Ground state of a quantum tree with seven Dirichlet ends

The wires are AB, AC, CF, DE, DG, EH, AO, EO, GO, GO of length 1; BD, BO, CO, DO of length 2. On each, the Hamiltonian is −d²/dx². At an end marked O, ψ = 0. At the vertices A to H, ψ is continuous and its outgoing slopes add up to zero. Bound the lowest level λ₁.

Bounds are rounded outwards (lower ones down, upper ones up), and the tabulated energies are rounded up. Gaps come from the printed bounds.

The total length is 18, and cutting CF or EH would isolate a part from O, so rearrangement onto an interval with one free end gives λ₁ ≥ π²/1296 ≥ 0.00761.

The torsion function w solves −w″ = 1. Its vertex values, named after the vertices, obey Σ(own − neighbour's)/ℓ = Σℓ/2, summed over a vertex's wires, of lengths ℓ:

6A − 2B − 2C = 3
−2A + 4B − D = 5
−2A + 5C − 2F = 4
−B + 6D − 2E − 2G = 6
−2D + 6E − 2H = 3
−2C + 2F = 1
−2D + 6G = 3
−2E + 2H = 1

So (A, B, C, D, E, F, G, H) = (1483, 1782, 1872, 1512, 1286, 2137, 769, 1551)/530.

wire | ℓ | w, with x from the first end | maximum | ∫w | ∫w²
AB | 1 | 1483/530 + 282x/265 − x²/2 | 3.362 at B | 3.164 | 10.036
AC | 1 | 1483/530 + 327x/265 − x²/2 | 3.532 at C | 3.248 | 10.599
BD | 2 | 891/265 + 79x/106 − x²/2 | 3.640 at x = 79/106 | 6.882 | 23.767
CF | 1 | 936/265 + x − x²/2 | 4.032 at F | 3.865 | 14.964
DE | 1 | 756/265 + 39x/530 − x²/2 | 2.856 at x = 39/530 | 2.723 | 7.431
DG | 1 | 756/265 − 239x/265 − x²/2 | 2.853 at D | 2.235 | 5.161
EH | 1 | 643/265 + x − x²/2 | 2.926 at H | 2.760 | 7.638
AO | 1 | 1483/530 − 609x/265 − x²/2 | 2.798 at A | 1.482 | 2.851
BO | 2 | 891/265 − 361x/530 − x²/2 | 3.362 at B | 4.029 | 10.045
CO | 2 | 936/265 − 203x/265 − x²/2 | 3.532 at C | 4.199 | 10.938
DO | 2 | 756/265 − 113x/265 − x²/2 | 2.853 at D | 3.519 | 7.594
EO | 1 | 643/265 − 1021x/530 − x²/2 | 2.426 at E | 1.297 | 2.173
GO | 1 | 769/530 − 252x/265 − x²/2 | 1.451 at G | 0.809 | 0.831
GO | 1 | 769/530 − 252x/265 − x²/2 | 1.451 at G | 0.809 | 0.831

For a positive function, the least value of −w″/w is a lower bound (Barta), so λ₁ ≥ 1/max w ≥ 0.2480. As a trial state, w gives λ₁ ≤ ∫w/∫w² ≈ 41.021/114.86, at most 0.3572.

Grounding one more vertex (ψ = 0 there) gives a lowest level of at most λ₂. The new torsion function peaks at 135/49 for A, 43/14 for B, 3.141 for C, 83/22 for D, 3.944 for E, 3.358 for F, 3.976 for G and 3.991 for H. With A grounded it has B = 92/49, C = 5/3, D = 123/49, E = 221/98, F = 13/6, G = 131/98, H = 135/49 and peaks at H, so Barta gives λ₂ ≥ 0.362.

With more digits, the energy of w is 41.02075/114.8596 ≈ 0.357138, and its variance is 18/114.8596 − 0.357138² ≈ 0.02917. Temple's bound is 0.357138 − 0.02917/(0.362 − 0.357138), which leaves nothing. Each further step solves −v″ = w and replaces w by v. The table gives its energy and variance, and Temple's bound both with λ₂ ≥ 0.362 and with λ₂ ≥ 0.503, which an exact count of levels proves.

step | upper | variance | lower, with 0.362 | with 0.503 | smaller gap/upper | time so far
1 | 0.3572 | 0.02917 | no bound | 0.1571 | 56% | <1 ms
2 | 0.34646 | 0.000883 | 0.2896 | 0.3408 | 1.6% | 2 ms
3 | 0.3442 | 0.000306 | 0.3270 | 0.3422 | 0.58% | 4 ms
4 | 0.343187 | 0.000139 | 0.33579 | 0.34231 | 0.26% | 5 ms

With the bound on λ₂ at 1.47 times the last energy, this converges slowly. On a wire of length ℓ, a solution of energy k² is fixed by its end values, which allows an exact count. The number of levels below k² is Σ⌊kℓ/π⌋ plus the number of negative Gaussian pivots of the vertex matrix with diagonal Σ cot kℓ and off-diagonals −1/sin kℓ.

Here every kℓ is below π, so only the pivots count.

k | pivots, A to H | count
0.585 | 4.53, 1.63, 2.40, 3.05, 3.45, 0.086, 2.18, 0.0053 | 0
0.5851 | 4.53, 1.63, 2.40, 3.05, 3.45, 0.085, 2.17, −0.00086 | 1

The count alone gives 0.34222 ≤ λ₁ ≤ 0.34235. The iteration's best lower bound is sharper, so in all 0.34231 ≤ λ₁ ≤ 0.34235.